17 free fermions in a polyomino of 15 squares

· · · A · · ·
· · · B C D E
F G H I J K ·
L M N · · · ·
· O · · · · ·

A to O are unit squares. Spinless fermions fill the lowest 17 levels λₙ of the continuum −∇² in their union, which has hard walls. Bound each level and the total energy. Is Weyl's two-term formula a bound?

Bounds are rounded outwards (lower ones down, upper ones up). Gaps and percentages come from the printed numbers.

With area 15, the Li–Yau bound on the sum is 2π×17²/15 ≥ 121.0. Cutting the region into rectangles, and freeing each side that isn't entirely wall, lowers every level. A rectangle's levels are π² times the sum of (half-waves/length)² along x and y:

piece | size | hard on | levels/π²
A | 1×1 | left, right, top | 1 + (1/2)² = 5/4; too high: 1 + (3/2)² = 13/4
B | 1×1 | left | (1/2)² + 0 = 1/4; (1/2)² + 1 = 5/4; too high: (3/2)² + 0 = 9/4
CDJK | 2×2 | bottom, top | 0 + (1/2)² = 1/4; (1/2)² + (1/2)² = 1/2; 0 + 1 = 1; (1/2)² + 1 = 5/4; 1 + (1/2)² = 5/4; too high: 1 + 1 = 2
E | 1×1 | right, bottom, top | (1/2)² + 1 = 5/4; too high: (3/2)² + 1 = 13/4
FGHLMN | 3×2 | left, top | (1/6)² + (1/4)² = 13/144; (1/2)² + (1/4)² = 5/16; (1/6)² + (3/4)² = 85/144; (5/6)² + (1/4)² = 109/144; (1/2)² + (3/4)² = 13/16; too high: (5/6)² + (3/4)² = 181/144
I | 1×1 | bottom | 0 + (1/2)² = 1/4; 1 + (1/2)² = 5/4; too high: 0 + (3/2)² = 9/4
O | 1×1 | left, right, bottom | 1 + (1/2)² = 5/4; too high: 1 + (3/2)² = 13/4

Hard partitions raise every level:

piece | size | levels/π²
A, E, O | 1×1 | 1 + 1 = 2; too high: 1 + 2² = 5
BCDIJK, FGHLMN | 3×2 | (1/3)² + (1/2)² = 13/36; (2/3)² + (1/2)² = 25/36; (1/3)² + 1 = 10/9; 1 + (1/2)² = 5/4; (2/3)² + 1 = 13/9; 1 + 1 = 2; (4/3)² + (1/2)² = 73/36; too high: (1/3)² + (3/2)² = 85/36

Crouzeix–Raviart levels μₙ on triangles of diameter at most h give 1/λₙ ≤ 1/μₙ + (0.1893h)² (Liu). This proves λ₂₁ ≥ 24.2, which lets the Lehmann–Goerisch method turn 20 piecewise polynomial Ritz functions into lower bounds. Level by level, there are four lower bounds and two upper ones:

n | ≥ cut | ≥ enclosing 7×5 box | ≥ Liu | ≥ Lehmann | ≤ Ritz | ≤ partitioned
1 | 0.89 | 0.59 | 3.17 | 3.20185 | 3.20187 | 3.57
2 | 2.46 | 1.20 | 3.35 | 3.37471 | 3.37473 | 3.57
3 | 2.46 | 1.78 | 5.89 | 5.97326 | 5.97329 | 6.86
4 | 2.46 | 2.20 | 6.53 | 6.59580 | 6.59583 | 6.86
5 | 3.08 | 2.38 | 8.80 | 8.94374 | 8.94381 | 10.97
6 | 4.93 | 3.39 | 9.66 | 9.79139 | 9.79145 | 10.97
7 | 5.82 | 3.61 | 9.98 | 10.15257 | 10.15264 | 12.34
8 | 7.47 | 3.75 | 11.66 | 11.81165 | 11.81170 | 12.34
9 | 8.01 | 4.35 | 11.95 | 12.09171 | 12.09176 | 14.26
10 | 9.86 | 4.80 | 13.13 | 13.31960 | 13.31968 | 14.26
11 | 12.33 | 5.36 | 14.12 | 14.33901 | 14.33909 | 19.74
12 | 12.33 | 5.43 | 14.55 | 14.77000 | 14.77010 | 19.74
13 | 12.33 | 6.51 | 15.47 | 15.70077 | 15.70086 | 19.74
14 | 12.33 | 6.61 | 16.94 | 17.24794 | 17.24816 | 19.74
15 | 12.33 | 6.77 | 19.30 | 19.67314 | 19.67382 | 19.74
16 | 12.33 | 7.12 | 19.35 | 19.73918 | 19.73922 | 20.02
17 | 12.33 | 7.64 | 19.40 | 19.77617 | 19.77656 | 20.02

Below, bracketing sums the cut and partitioned columns, and the finer Liu row and the last row sum theirs. The other rows are separate runs. Rows with a polynomial degree use Lehmann–Goerisch and Ritz, on meshes that are plain or graded towards the re-entrant corners. Liu's totals are compared with the last upper bound.

method | size | total ≥ | total ≤ | gap/upper | time
bracketing | 7 and 5 pieces | 133 | 235 | 43% | –
Liu, h = 0.50 | 336 edges | 168.0 | – | 19% | 60 ms
Liu, h = 0.13 | 5664 edges | 203.2 | – | 1.6% | 1.0 s
degree 2 | 97 functions | no bound, as Ritz value 20 is 26.93 | 223.6 | – | 10 ms
degree 3 | 235 functions | 199.2 | 207.7 | 4.1% | 40 ms
degree 3, graded | 847 functions | 205.5 | 206.9 | 0.68% | 0.1 s
degree 5, graded | 4171 functions | 206.5024 | 206.5046 | 0.0011% | 0.5 s

With perimeter 24, Weyl's (15λ − 24√λ)/(4π) = n − 1/2 gives 3.35, 4.74, 6.02, 7.24, 8.41, 9.55, 10.7, 11.8, 12.9, 13.9, 15.0, 16.0, 17.1, 18.1, 19.1, 20.2, 21.2. It is over 0.6% too high for n = 1, 2, 3, 4, 7, 9, 10, 11, 12, 13, 14, 16 and 17 and over 0.6% too low for n = 5, 6 and 15, so it bounds the levels from neither side. Its total is 215.